# Finding the square that refutes an approximate density matrix: one Ge–Ge σ bond and two Ge–H σ bonds of digermane with its Ge1–Ge2 bond stretched to 4.10 Å

Digermane (Ge₂H₆, SMILES [GeH3][GeH3], with its heavy atoms numbered from the left), with its Ge1–Ge2 bond stretched from 2.36 to 4.10 Å. Bond lengths in Å: Ge1–H4, Ge2–H6 1.50. We keep 6 electrons in 6 localized RHF/def2-SVP orbitals, and freeze the other 64. Filled in the mean field: 1 = σ(Ge1–H4), 2 = σ(Ge2–H6), 3 = σ(Ge1–Ge2). Empty: 4 = σ*(Ge1–Ge2), 5 = σ*(Ge1–H4), 6 = σ*(Ge2–H6). Only the repulsion integrals that round to at least 20 millihartree in size are kept, and the mean field of the others is included in h.

H = Σ h_pq E_pq + ½ Σ (pq|rs) (E_pq E_rs − δ_qr E_ps), where E_pq = a†_p↑ a_q↑ + a†_p↓ a_q↓. It is defined by these rounded integrals, in units of 10 millihartree, with h_pq = h_qp and (pq|rs) = (qp|rs) = (rs|pq). Any others are zero.
h11 = −175, h22 = −175, h33 = −145, h44 = −136, h55 = −111, h66 = −111, h13 = −5, h14 = −1, h15 = 4, h23 = −5, h24 = 1, h26 = 4, h35 = −7, h36 = −7, h45 = −6, h46 = 6, h56 = 1
(11|11) = 57, (11|22) = 10, (11|33) = 21, (11|44) = 22, (11|55) = 48, (11|66) = 11, (22|22) = 57, (22|33) = 21, (22|44) = 22, (22|55) = 11, (22|66) = 48, (33|33) = 31, (33|44) = 28, (33|55) = 22, (33|66) = 22, (44|44) = 28, (44|55) = 23, (44|66) = 23, (55|55) = 45, (55|66) = 11, (66|66) = 45
(15|15) = 11, (26|26) = 11, (34|34) = 10
(11|14) = −3, (11|15) = −9, (11|34) = 8, (11|35) = 4, (11|45) = 2, (22|24) = 3, (22|26) = −9, (22|34) = −8, (22|36) = 4, (22|46) = −2, (33|14) = 2, (33|15) = 2, (33|24) = −2, (33|26) = 2, (44|15) = 2, (44|26) = 2, (55|14) = −2, (55|15) = −7, (55|34) = 8, (55|35) = 2, (66|24) = 2, (66|26) = −7, (66|34) = −8, (66|36) = 2
(14|15) = 2, (24|26) = −2

Proved bounds are rounded outwards. Means, estimates and other approximate numbers below are rounded one at a time, so a list of them can miss its exact total in the last digit, and one that shows as zero may just be small.

Several common approximations to the lowest energy E of 6 electrons aren't the energy of any state, so they can fall below E. When one does, its one- and two-electron density matrices must give a negative mean to some operator that is really nonnegative. The aim is to find a simple one, a square |A|² = A†A, since the same squares are what a rigorous lower bound would need.

## A trial state

H is small enough to diagonalize numerically, so we use the ground state and its energy to choose a short trial state, allowing up to six configurations and 20 determinants in all. For an upper bound, mix these configurations, where |↑2↓200⟩ means a†_1↑ a†_2↑ a†_2↓ a†_3↓ a†_4↑ a†_4↓ acting on the vacuum, and so on:
φ1 = |222000⟩
φ2 = |220200⟩
φ3 = |202002⟩ + |022020⟩
φ4 = |2↑↓200⟩ − |2↓↑200⟩ + |↑2↓200⟩ − |↓2↑200⟩
φ5 = |202↑0↓⟩ − |202↓0↑⟩ − |022↑↓0⟩ + |022↓↑0⟩
φ6 = |220↑↓0⟩ − |220↓↑0⟩ − |220↑0↓⟩ + |220↓0↑⟩
The determinant |222000⟩ has the energy −2·175 − 2·175 − 2·145 + 57 + 57 + 31 + 4·10 + 4·21 + 4·21 = −637. By the Slater–Condon rules, the lower triangle of ⟨φi|H + 637|φj⟩ is
φ1: 0
φ2: 10, 23
φ3: 22, 0, 248
φ4: 0, −20, 0, 164
φ5: −8, 0, 24, 0, 404
φ6: 0, −16, 0, 0, 0, 244
Take ψ = 100 φ1 − 39 φ2 − 9 φ3 − 4 φ4 + 2 φ5 − 2 φ6. Then ⟨ψ|H + 637|ψ⟩ = −70113 and ⟨ψ|ψ⟩ = 11779, so E ≤ −637 − 70113/11779 ≤ −642.95.

## Three approximations

For each excited configuration φk, let v be its matrix element with φ1, d its diagonal element in the matrix above, and s = ⟨φk|φk⟩. Second-order (Epstein–Nesbet) perturbation theory gives it the amplitude −v/d and lowers the energy by v²/d. Treating the excitations as independent solves each 2 × 2 problem with φ1 exactly, which lowers the energy by √((d/2s)² + v²/s) − d/2s. The coupled electron pair approximation CEPA(0) keeps the couplings between the excitations, and solves Σ_l K_kl t_l = −v_k, with K the excited configurations' block of the matrix above. Each excitation then lowers the energy by −v t. We confine all three methods to these configurations, which we picked from the single and double excitations of φ1 in the ground state.

| configuration | v | d | s | second order | independent | CEPA(0) t | −v t |
| --- | --- | --- | --- | --- | --- | --- | --- |
| φ2 | 10 | 23 | 1 | 4.348 | 3.740 | −0.5125 | 5.125 |
| φ3 | 22 | 248 | 2 | 1.952 | 1.922 | −0.09115 | 2.005 |
| φ4 | 0 | 164 | 4 | 0.000 | 0.000 | −0.063 | 0.000 |
| φ5 | −8 | 404 | 4 | 0.158 | 0.158 | 0.0252 | 0.202 |
| φ6 | 0 | 244 | 4 | 0.000 | 0.000 | −0.034 | 0.000 |

The energies are about −643.46 from second-order perturbation theory, −642.82 from independent excitations and −644.33 from CEPA(0). Diagonalizing gives E ≈ −643.54 (computed, not proved), so one of them is too low. Consider CEPA(0).

## Its density matrices

The linear equations make ⟨u|H − E₁|u⟩ stationary, for u = φ1 + Σ t φ and E₁ the energy of φ1, and its value is then Σ v t. So the method's energy is Σ w ⟨u|H|u⟩ for these unnormalized vectors u and weights w, with the amplitudes rounded:
u1 = φ1 − 0.513 φ2 − 0.091 φ3 − 0.063 φ4 + 0.025 φ5 − 0.034 φ6, with w = 1
u2 = φ1, with w = −0.302731
The last weight makes Σ w ⟨u|u⟩ = 1. With these rounded amplitudes, taking the means of all one- and two-electron operators by the same rule gives the energy −644.33 and the occupations (1.973, 1.973, 1.449, 0.565, 0.020, 0.020), after rounding. Only φ1 has a negative weight. So a square can be negative only if it is smaller on u1 than on φ1, for their lengths.

## The search

Let P_pp = a_p↓ a_p↑ and P_pq = a_q↓ a_p↑ + a_p↓ a_q↑ remove singlet pairs, let R_pq = (√2 a_q↑ a_p↑, a_q↓ a_p↑ + a_q↑ a_p↓, √2 a_q↓ a_p↓) remove a triplet pair, and let S_pq = ½ a_p† σ a_q, with σ the Pauli matrices. Write P12 for P_pq with p = 1 and q = 2, and so on, and sum a vector's square over its components. Squares of the P and R make up the D condition, those of their adjoints the Q condition, and those of the E and S the G condition. In each of the six types P, R, P†, R†, E and S, start from an operator A that annihilates φ1, and an operator B that takes φ1, or another configuration, to the same place as A takes an excited configuration. The mean of |A + cB|² is least at c = −⟨A†B⟩/⟨B†B⟩, where it is ⟨A†A⟩ − ⟨A†B⟩²/⟨B†B⟩. To find such pairs, compute these means for every A that annihilates φ1 and every B of its type that doesn't, apart from the E_pp and S_pp.

Of the 48 pairs with |⟨A†B⟩| > 0.02 and ⟨B†B⟩ > 0.1, the table has the eight with the largest ⟨A†B⟩²/⟨B†B⟩, taking at most two of each type.

| A | B | ⟨A†A⟩ | ⟨A†B⟩ | ⟨B†B⟩ | least mean |
| --- | --- | --- | --- | --- | --- |
| P44 | P13 | 0.2790 | 0.1260 | 1.4374 | 0.2680 |
| P44 | P33 | 0.27904 | −0.51300 | 0.71633 | −0.0883 |
| P13† | P44† | 0.01588 | 0.12600 | 0.71383 | −0.0064 |
| P33† | P44† | 0.2678 | −0.5130 | 0.7138 | −0.1009 |
| E15 | E51 | 0.0178 | −0.1820 | 1.9707 | 0.0010 |
| E34 | E43 | 0.5468 | −1.0260 | 1.4302 | −0.1892 |
| S15 | S51 | 0.0134 | 0.1365 | 1.4780 | 0.0008 |
| S34 | S43 | 0.41013 | 0.76950 | 1.07262 | −0.1419 |

An operator can take part in several excitations, and then it needs a partner for each. So in each type, take up to ten operators from the leading pairs, and try every set of two to four of them that has an A and a B and is connected by means above 0.02 in size. The best set is the one whose matrix of means ⟨X†Y⟩ has the lowest eigenvalue, after a penalty for each extra operator. Of the 278 sets tried, the best in each type has only two operators.

## A negative square

Among the best sets of each type, the most negative eigenvalue is about −0.1285, and comes from moving an electron. Rounding its eigenvector gives the square
|E34 + 0.66 E43|²
Its matrix elements ⟨u|·|u⟩ in u1 and u2 are about 0.07924 and 0.87120. With their weights these add up to about −0.18450, and exact arithmetic confirms that the sum is negative. In ψ, which is a real state, the same square has the mean 0.14314.

## Result

So it is proved that no state, pure or mixed, has these density matrices: they break the G condition. The lowest eigenvalues of the whole D, Q and G matrices, in these operators, are about −0.0763, −0.0790 and −0.1508. Imposing all three conditions and minimizing gives a lower bound of about −643.75 (computed, not proved), which rules out the approximate energy too, by 0.58.

# The same method for two C–Cl σ bonds of chloroform with its C–Cl4 bond stretched to 2.00 Å

Chloroform (CHCl₃, SMILES ClC(Cl)Cl, with its heavy atoms numbered from the left), with its C–Cl4 bond stretched from 1.77 to 2.00 Å. Bond lengths in Å: Cl1–C 1.77. We keep 4 electrons in 4 localized RHF/6-31G* orbitals, and freeze the other 54. Filled in the mean field: 1 = σ(Cl1–C), 2 = σ(C–Cl4). Empty: 3 = σ*(Cl1–C), 4 = σ*(C–Cl4).

H = Σ h_pq E_pq + ½ Σ (pq|rs) (E_pq E_rs − δ_qr E_ps), where E_pq = a†_p↑ a_q↑ + a†_p↓ a_q↓. It is defined by these rounded integrals, in units of 5 millihartree, with h_pq = h_qp and (pq|rs) = (qp|rs) = (rs|pq). Any others are zero.
h11 = −428, h22 = −377, h33 = −274, h44 = −284, h12 = −20, h13 = 34, h14 = −6, h23 = 8, h24 = −39, h34 = 8
(11|11) = 129, (11|22) = 66, (11|33) = 109, (11|44) = 73, (22|22) = 111, (22|33) = 67, (22|44) = 98, (33|33) = 104, (33|44) = 76, (44|44) = 99
(12|12) = 2, (13|13) = 27, (14|14) = 3, (23|23) = 3, (24|24) = 27, (34|34) = 5
(11|12) = 2, (11|13) = −4, (11|14) = −1, (11|23) = −6, (11|24) = 20, (22|12) = 4, (22|13) = −16, (22|14) = 5, (22|23) = 1, (22|24) = 1, (22|34) = −2, (33|12) = 2, (33|13) = −9, (33|14) = −1, (33|23) = −4, (33|24) = 21, (33|34) = 1, (44|12) = 3, (44|13) = −20, (44|14) = 3, (44|24) = 11
(12|13) = −3, (12|14) = 2, (12|23) = −2, (12|24) = 2, (12|34) = −2, (13|14) = −1, (13|24) = −9, (13|34) = −1, (14|23) = −2, (14|34) = −3, (23|24) = −2, (23|34) = 3, (24|34) = 2

Several common approximations to the lowest energy E of 4 electrons aren't the energy of any state, so they can fall below E.

## A trial state

H is small enough to diagonalize numerically, so we use the ground state and its energy to choose a short trial state, allowing up to six configurations and 20 determinants in all. For an upper bound, mix these configurations, where |20↑↓⟩ means a†_1↑ a†_1↓ a†_3↑ a†_4↓ acting on the vacuum, and so on:
φ1 = |2200⟩
φ2 = |2002⟩
φ3 = |0220⟩
φ4 = |↑↑↓↓⟩ + |↑↓↑↓⟩ − 2|↑↓↓↑⟩ − 2|↓↑↑↓⟩ + |↓↑↓↑⟩ + |↓↓↑↑⟩
φ5 = |20↑↓⟩ − |20↓↑⟩
φ6 = |↑20↓⟩ − |↓20↑⟩
The determinant |2200⟩ has the energy −2·428 − 2·377 + 129 + 111 + 4·66 − 2·2 = −1110. By the Slater–Condon rules, the lower triangle of ⟨φi|H + 1110|φj⟩ is
φ1: 0
φ2: 27, 200
φ3: 27, 0, 285
φ4: 54, 42, 42, 3126
φ5: −4, 18, 0, −78, 480
φ6: 2, −4, −2, −30, 4, 260
Take ψ = 200 φ1 − 26 φ2 − 18 φ3 − 3 φ4 + 2 φ5 − 2 φ6. Then ⟨ψ|H + 1110|ψ⟩ = −276966 and ⟨ψ|ψ⟩ = 41124, so E ≤ −1110 − 276966/41124 ≤ −1116.73.

## Three approximations

| configuration | v | d | s | second order | independent | CEPA(0) t | −v t |
| --- | --- | --- | --- | --- | --- | --- | --- |
| φ2 | 27 | 200 | 1 | 3.645 | 3.581 | −0.1333 | 3.599 |
| φ3 | 27 | 285 | 1 | 2.558 | 2.535 | −0.09275 | 2.504 |
| φ4 | 54 | 3126 | 12 | 0.933 | 0.930 | −0.01408 | 0.760 |
| φ5 | −4 | 480 | 2 | 0.033 | 0.033 | 0.01115 | 0.045 |
| φ6 | 2 | 260 | 2 | 0.015 | 0.015 | −0.0123 | 0.025 |

The energies are about −1117.18 from second-order perturbation theory, −1117.09 from independent excitations and −1116.93 from CEPA(0). Diagonalizing gives E ≈ −1116.94 (computed, not proved), so two of them are too low. Consider independent excitations.

## Its density matrices

For u = φ1 + t φk, and E₁ the energy of φ1, ⟨u|H − E₁|u⟩ is 2tv + t²d. Dividing by ⟨u|u⟩ and minimizing solves the 2 × 2 problem. So the method's energy is Σ w ⟨u|H|u⟩ for these unnormalized vectors u and weights w, with the amplitudes rounded:
u1 = φ1 − 0.133 φ2, with w = 1/1.017689
u2 = φ1 − 0.094 φ3, with w = 1/1.008836
u3 = φ1 − 0.017 φ4, with w = 1/1.003468
u4 = φ1 + 0.008 φ5, with w = 1/1.000128
u5 = φ1 − 0.008 φ6, with w = 1/1.000128
u6 = φ1, with w = −4
With these rounded amplitudes, taking the means of all one- and two-electron operators by the same rule gives the energy −1117.09 and the occupations (1.979, 1.962, 0.021, 0.038), after rounding. Only φ1 has a negative weight. So a square can be negative only if it is smaller on the other vectors, taken together, than on φ1, for their lengths.

## The search

Of the 20 pairs with |⟨A†B⟩| > 0.02 and ⟨B†B⟩ > 0.1, the table has the eight with the largest ⟨A†B⟩²/⟨B†B⟩, taking at most two of each type.

| A | B | ⟨A†A⟩ | ⟨A†B⟩ | ⟨B†B⟩ | least mean |
| --- | --- | --- | --- | --- | --- |
| P33 | P11 | 0.0088 | −0.0932 | 0.9877 | 0.0000 |
| P44 | P22 | 0.01738 | −0.13069 | 0.97903 | −0.0001 |
| P11† | P33† | 0.0088 | −0.0932 | 0.9877 | 0.0000 |
| P22† | P44† | 0.01751 | −0.13069 | 0.97891 | 0.0001 |
| E13 | E31 | 0.0227 | −0.1864 | 1.9805 | 0.0052 |
| E24 | E42 | 0.0401 | −0.2614 | 1.9631 | 0.0053 |
| S13 | S31 | 0.0136 | 0.1398 | 1.4819 | 0.0004 |
| S24 | S42 | 0.0266 | 0.1960 | 1.4689 | 0.0004 |

Of the 32 sets tried, here is the best in each type, unless it has only two operators, with the lower triangle of its matrix of means.

For removing a triplet pair:
R24: 0.0021
R34: 0.0000, 0.0017
R12: 0.0480, 0.1016, 5.8230
Before rounding, its lowest eigenvalue is about −0.0004.

For adding a triplet pair:
R12†: 0.0017
R13†: 0.0000, 0.0021
R34†: 0.1016, −0.0480, 5.8230
Before rounding, its lowest eigenvalue is about −0.0004.

For moving an electron:
E13: 0.0227
E24: 0.0000, 0.0401
E31: −0.1864, 0.1016, 1.9805
E42: 0.1016, −0.2614, 0.0000, 1.9631
Before rounding, its lowest eigenvalue is about −0.0225.

For moving an electron with a spin matrix:
S13: 0.0136
S24: 0.0000, 0.0266
S31: 0.1398, −0.0254, 1.4819
S42: −0.0254, 0.1960, 0.0000, 1.4689
Before rounding, its lowest eigenvalue is about −0.0057.

## A negative square

Among the best sets of each type, the most negative eigenvalue is about −0.0225, and comes from moving an electron. Rounding its eigenvector gives the square
|E13 − 0.99 E24 + 0.14 E31 − 0.18 E42|²
Its matrix elements ⟨u|·|u⟩ in u1, u2, u3, u4, u5 and u6 are about 0.04456, 0.06960, 0.04958, 0.10413, 0.10401 and 0.10400. With their weights these add up to about −0.04570, and exact arithmetic confirms that the sum is negative. In ψ, which is a real state, the same square has the mean 0.00267.

## Result

So it is proved that no state, pure or mixed, has these density matrices: they break the G condition. The lowest eigenvalues of the whole D, Q and G matrices, in these operators, are about −0.0023, −0.0011 and −0.0229. Imposing all three conditions and minimizing gives a lower bound of about −1117.13 (computed, not proved), which is 0.04 below the approximate energy. So these squares rule out the method's density matrices, but this bound doesn't rule out its energy.

# The same method for two C–Cl σ bonds of chloroform with its C–Cl4 bond stretched to 2.65 Å

Chloroform (CHCl₃, SMILES ClC(Cl)Cl, with its heavy atoms numbered from the left), with its C–Cl4 bond stretched from 1.77 to 2.65 Å. Bond lengths in Å: Cl1–C 1.77. We keep 4 electrons in 4 localized RHF/6-31G* orbitals, and freeze the other 54. Filled in the mean field: 1 = σ(Cl1–C), 2 = σ(C–Cl4). Empty: 3 = σ*(Cl1–C), 4 = σ*(C–Cl4).

H = Σ h_pq E_pq + ½ Σ (pq|rs) (E_pq E_rs − δ_qr E_ps), where E_pq = a†_p↑ a_q↑ + a†_p↓ a_q↓. It is defined by these rounded integrals, in units of 5 millihartree, with h_pq = h_qp and (pq|rs) = (qp|rs) = (rs|pq). Any others are zero.
h11 = −408, h22 = −281, h33 = −254, h44 = −269, h12 = −7, h13 = 25, h14 = −2, h23 = 9, h24 = −35, h34 = 9
(11|11) = 129, (11|22) = 53, (11|33) = 109, (11|44) = 75, (22|22) = 85, (22|33) = 53, (22|44) = 74, (33|33) = 103, (33|44) = 76, (44|44) = 89
(12|12) = 2, (13|13) = 27, (14|14) = 4, (23|23) = 2, (24|24) = 25, (34|34) = 5
(11|12) = −1, (11|13) = −5, (11|14) = −2, (11|23) = −7, (11|24) = 21, (11|34) = 3, (22|12) = 3, (22|13) = −11, (22|14) = 3, (22|23) = 2, (22|24) = −6, (22|34) = −4, (33|13) = −8, (33|14) = −1, (33|23) = −6, (33|24) = 22, (33|34) = 3, (44|12) = 3, (44|13) = −19, (44|23) = −1, (44|24) = 15, (44|34) = 1
(12|13) = −3, (12|14) = 2, (12|23) = −1, (12|24) = 2, (12|34) = −2, (13|24) = −9, (14|23) = −2, (14|34) = −4, (23|24) = −4, (23|34) = 2, (24|34) = 2

Several common approximations to the lowest energy E of 4 electrons aren't the energy of any state, so they can fall below E.

## A trial state

H is small enough to diagonalize numerically, so we use the ground state and its energy to choose a short trial state, allowing up to six configurations and 20 determinants in all. For an upper bound, mix these configurations, where |2↑0↓⟩ means a†_1↑ a†_1↓ a†_2↑ a†_4↓ acting on the vacuum, and so on:
φ1 = |2200⟩
φ2 = |2002⟩
φ3 = |0220⟩
φ4 = |2↑0↓⟩ − |2↓0↑⟩
φ5 = |↑↑↓↓⟩ + |↑↓↑↓⟩ − 2|↑↓↓↑⟩ − 2|↓↑↑↓⟩ + |↓↑↓↑⟩ + |↓↓↑↑⟩
φ6 = |20↑↓⟩ − |20↓↑⟩
The determinant |2200⟩ has the energy −2·408 − 2·281 + 129 + 85 + 4·53 − 2·2 = −956. By the Slater–Condon rules, the lower triangle of ⟨φi|H + 956|φj⟩ is
φ1: 0
φ2: 25, 112
φ3: 27, 0, 282
φ4: −2, 40, 0, 136
φ5: 54, 42, 42, 54, 2490
φ6: −8, 32, 0, −2, −30, 328
Take ψ = 200 φ1 − 47 φ2 − 18 φ3 + 16 φ4 − 3 φ5 + 9 φ6. Then ⟨ψ|H + 956|ψ⟩ = −423222 and ⟨ψ|ψ⟩ = 43315, so E ≤ −956 − 423222/43315 ≤ −965.77.

## Three approximations

| configuration | v | d | s | second order | independent | CEPA(0) t | −v t |
| --- | --- | --- | --- | --- | --- | --- | --- |
| φ2 | 25 | 112 | 1 | 5.5804 | 5.3270 | −0.266882 | 6.6721 |
| φ3 | 27 | 282 | 1 | 2.5851 | 2.5618 | −0.09318 | 2.5159 |
| φ4 | −2 | 136 | 2 | 0.0294 | 0.0294 | 0.10076 | 0.2015 |
| φ5 | 54 | 2490 | 12 | 1.1711 | 1.1645 | −0.017202 | 0.9289 |
| φ6 | −8 | 328 | 2 | 0.1951 | 0.1949 | 0.0494685 | 0.3957 |

The energies are about −965.56 from second-order perturbation theory, −965.28 from independent excitations and −966.71 from CEPA(0). Diagonalizing gives E ≈ −966.24 (computed, not proved), so one of them is too low. Consider CEPA(0).

## Its density matrices

The linear equations make ⟨u|H − E₁|u⟩ stationary, for u = φ1 + Σ t φ and E₁ the energy of φ1, and its value is then Σ v t. So the method's energy is Σ w ⟨u|H|u⟩ for these unnormalized vectors u and weights w, with the amplitudes rounded:
u1 = φ1 − 0.267 φ2 − 0.093 φ3 + 0.101 φ4 − 0.017 φ5 + 0.049 φ6, with w = 1
u2 = φ1, with w = −0.10861
With these rounded amplitudes, taking the means of all one- and two-electron operators by the same rule gives the energy −966.71 and the occupations (1.979, 1.824, 0.026, 0.171), after rounding. Only φ1 has a negative weight. So a square can be negative only if it is smaller on u1 than on φ1, for their lengths.

## The search

Of the 38 pairs with |⟨A†B⟩| > 0.02 and ⟨B†B⟩ > 0.1, the table has the eight with the largest ⟨A†B⟩²/⟨B†B⟩, taking at most two of each type.

| A | B | ⟨A†A⟩ | ⟨A†B⟩ | ⟨B†B⟩ | least mean |
| --- | --- | --- | --- | --- | --- |
| P24 | P22 | 0.0460 | 0.2020 | 0.9000 | 0.0007 |
| P44 | P22 | 0.0713 | −0.2670 | 0.9000 | −0.0079 |
| R14 | R12 | 0.5103 | 0.4442 | 5.4113 | 0.4738 |
| P22† | P44† | 0.0761 | −0.2670 | 0.9000 | −0.0031 |
| P24† | P44† | 0.0508 | −0.2020 | 0.9000 | 0.0055 |
| R23† | R34† | 0.5103 | 0.4442 | 5.4113 | 0.4738 |
| E24 | E42 | 0.1934 | −0.5340 | 1.8461 | 0.0389 |
| S24 | S42 | 0.1110 | 0.4005 | 1.3505 | −0.0078 |

Of the 169 sets tried, here is the best in each type, unless it has only two operators, with the lower triangle of its matrix of means.

For removing a singlet pair:
P44: 0.0713
P24: −0.0539, 0.0460
P22: −0.2670, 0.2020, 0.9000
Before rounding, its lowest eigenvalue is about −0.0097.

For adding a singlet pair:
P22†: 0.0761
P24†: 0.0539, 0.0508
P44†: −0.2670, −0.2020, 0.9000
P34†: 0.0980, 0.0099, 0.0000, 1.8180
Before rounding, its lowest eigenvalue is about −0.0097.

For moving an electron with a spin matrix:
S24: 0.1110
S32: −0.0735, 1.3541
S42: 0.4005, 0.0000, 1.3505
Before rounding, its lowest eigenvalue is about −0.0108.

## A negative square

Among the best sets of each type, the most negative eigenvalue is about −0.0108, and comes from moving an electron with a spin matrix. Rounding its eigenvector gives the square
|S24 + 0.05 S32 − 0.29 S42|²
Its matrix elements ⟨u|·|u⟩ in u1 and u2 are about 0.00240 and 0.12990. With their weights these add up to about −0.01171, and exact arithmetic confirms that the sum is negative. In ψ, which is a real state, the same square has the mean 0.00553.

## Result

So it is proved that no state, pure or mixed, has these density matrices: they break the G condition. The lowest eigenvalues of the whole D, Q and G matrices, in these operators, are about −0.0107, −0.0102 and −0.0184. Imposing all three conditions and minimizing gives a lower bound of about −966.54 (computed, not proved), which rules out the approximate energy too, by 0.17.

# The same method for two C–Cl σ bonds of chloroform with its C–Cl4 bond stretched to 3.65 Å

Chloroform (CHCl₃, SMILES ClC(Cl)Cl, with its heavy atoms numbered from the left), with its C–Cl4 bond stretched from 1.77 to 3.65 Å. Bond lengths in Å: Cl1–C 1.77. We keep 4 electrons in 4 localized RHF/6-31G* orbitals, and freeze the other 54. Filled in the mean field: 1 = σ(Cl1–C), 2 = σ(C–Cl4). Empty: 3 = σ*(Cl1–C), 4 = σ*(C–Cl4).

H = Σ h_pq E_pq + ½ Σ (pq|rs) (E_pq E_rs − δ_qr E_ps), where E_pq = a†_p↑ a_q↑ + a†_p↓ a_q↓. It is defined by these rounded integrals, in units of 5 millihartree, with h_pq = h_qp and (pq|rs) = (qp|rs) = (rs|pq). Any others are zero.
h11 = −390, h22 = −225, h33 = −238, h44 = −250, h12 = −1, h13 = 19, h14 = 1, h23 = 10, h24 = −30, h34 = 8
(11|11) = 128, (11|22) = 42, (11|33) = 108, (11|44) = 77, (22|22) = 75, (22|33) = 42, (22|44) = 56, (33|33) = 102, (33|44) = 76, (44|44) = 84
(12|12) = 2, (13|13) = 27, (14|14) = 4, (23|23) = 3, (24|24) = 22, (34|34) = 5
(11|12) = −1, (11|13) = −5, (11|14) = −2, (11|23) = −9, (11|24) = 22, (11|34) = 5, (22|12) = 2, (22|13) = −7, (22|14) = 1, (22|23) = 4, (22|24) = −12, (22|34) = −4, (33|13) = −7, (33|14) = −1, (33|23) = −8, (33|24) = 22, (33|34) = 4, (44|12) = 2, (44|13) = −18, (44|14) = −1, (44|23) = −3, (44|24) = 19, (44|34) = 2
(12|13) = −4, (12|14) = 2, (12|23) = −1, (12|24) = 1, (12|34) = −2, (13|14) = 1, (13|24) = −8, (14|23) = −1, (14|34) = −4, (23|24) = −5, (23|34) = 1, (24|34) = 2

Several common approximations to the lowest energy E of 4 electrons aren't the energy of any state, so they can fall below E.

## A trial state

H is small enough to diagonalize numerically, so we use the ground state and its energy to choose a short trial state, allowing up to six configurations and 20 determinants in all. For an upper bound, mix these configurations, where |2↑0↓⟩ means a†_1↑ a†_1↓ a†_2↑ a†_4↓ acting on the vacuum, and so on:
φ1 = |2200⟩
φ2 = |2002⟩
φ3 = |2↑0↓⟩ − |2↓0↑⟩
φ4 = |0220⟩
φ5 = |20↑↓⟩ − |20↓↑⟩
φ6 = |↑↑↓↓⟩ + |↑↓↑↓⟩ − 2|↑↓↓↑⟩ − 2|↓↑↑↓⟩ + |↓↑↓↑⟩ + |↓↓↑↑⟩
The determinant |2200⟩ has the energy −2·390 − 2·225 + 128 + 75 + 4·42 − 2·2 = −863. By the Slater–Condon rules, the lower triangle of ⟨φi|H + 863|φj⟩ is
φ1: 0
φ2: 22, 95
φ3: 0, 62, 92
φ4: 27, 0, 0, 276
φ5: −10, 38, −10, 0, 286
φ6: 48, 36, 60, 36, 0, 2184
Take ψ = 50 φ1 − 17 φ2 + 10 φ3 − 5 φ4 + 4 φ5 − φ6. Then ⟨ψ|H + 863|ψ⟩ = −36049 and ⟨ψ|ψ⟩ = 3058, so E ≤ −863 − 36049/3058 ≤ −874.78.

## Three approximations

| configuration | v | d | s | second order | independent | CEPA(0) t | −v t |
| --- | --- | --- | --- | --- | --- | --- | --- |
| φ2 | 22 | 95 | 1 | 5.095 | 4.847 | −0.5129 | 11.284 |
| φ3 | 0 | 92 | 2 | 0.000 | 0.000 | 0.373 | 0.000 |
| φ4 | 27 | 276 | 1 | 2.641 | 2.616 | −0.09493 | 2.563 |
| φ5 | −10 | 286 | 2 | 0.350 | 0.349 | 0.1161 | 1.161 |
| φ6 | 48 | 2184 | 12 | 1.055 | 1.049 | −0.0222 | 1.066 |

The energies are about −872.14 from second-order perturbation theory, −871.86 from independent excitations and −879.07 from CEPA(0). Diagonalizing gives E ≈ −876.11 (computed, not proved), so one of them is too low. Consider CEPA(0).

## Its density matrices

The linear equations make ⟨u|H − E₁|u⟩ stationary, for u = φ1 + Σ t φ and E₁ the energy of φ1, and its value is then Σ v t. So the method's energy is Σ w ⟨u|H|u⟩ for these unnormalized vectors u and weights w, with the amplitudes rounded:
u1 = φ1 − 0.513 φ2 + 0.373 φ3 − 0.095 φ4 + 0.116 φ5 − 0.022 φ6, with w = 1
u2 = φ1, with w = −0.583172
With these rounded amplitudes, taking the means of all one- and two-electron operators by the same rule gives the energy −879.07 and the occupations (1.976, 1.136, 0.051, 0.837), after rounding. Only φ1 has a negative weight. So a square can be negative only if it is smaller on u1 than on φ1, for their lengths.

## The search

Of the 48 pairs with |⟨A†B⟩| > 0.02 and ⟨B†B⟩ > 0.1, the table has the eight with the largest ⟨A†B⟩²/⟨B†B⟩, taking at most two of each type.

| A | B | ⟨A†A⟩ | ⟨A†B⟩ | ⟨B†B⟩ | least mean |
| --- | --- | --- | --- | --- | --- |
| P24 | P22 | 0.56523 | 0.74600 | 0.42585 | −0.7416 |
| P44 | P22 | 0.26317 | −0.51300 | 0.42585 | −0.3548 |
| R14 | R12 | 2.5061 | 1.0899 | 3.3386 | 2.1503 |
| P22† | P44† | 0.29008 | −0.51300 | 0.42585 | −0.3279 |
| P24† | P44† | 0.59214 | −0.74600 | 0.42585 | −0.7147 |
| R23† | R34† | 2.5061 | 1.0899 | 3.3386 | 2.1503 |
| E24 | E42 | 1.1185 | −1.0260 | 1.4169 | 0.3756 |
| S24 | S42 | 0.41566 | 0.76950 | 0.63951 | −0.5103 |

Of the 338 sets tried, here is the best in each type, unless it has only two operators, with the lower triangle of its matrix of means.

For removing a triplet pair:
R13: 0.0836
R14: −0.3570, 2.5061
R12: 0.2596, 1.0899, 3.3386
Before rounding, its lowest eigenvalue is about −0.0257.

For adding a triplet pair:
R23†: 2.5061
R24†: 0.3570, 0.0836
R34†: 1.0899, −0.2596, 3.3386
Before rounding, its lowest eigenvalue is about −0.0257.

For moving an electron:
E23: 0.0269
E24: −0.1190, 1.1185
E43: 0.0000, 0.0000, 0.0806
E42: 0.2320, −1.0260, 0.1731, 1.4169
Before rounding, its lowest eigenvalue is about −0.0392.

## A negative square

Among the best sets of each type, the most negative eigenvalue is about −0.2537, and comes from removing a singlet pair. Rounding its eigenvector gives the square
|−0.91 P24 + P22|²
Its matrix elements ⟨u|·|u⟩ in u1 and u2 are about 0.11937 and 1.00000. With their weights these add up to about −0.46380, and exact arithmetic confirms that the sum is negative. In ψ, which is a real state, the same square has the mean 0.34374.

## Result

So it is proved that no state, pure or mixed, has these density matrices: they break the D condition. The lowest eigenvalues of the whole D, Q and G matrices, in these operators, are about −0.3094, −0.3058 and −0.6127. Imposing all three conditions and minimizing gives a lower bound of about −876.37 (computed, not proved), which rules out the approximate energy too, by 2.70.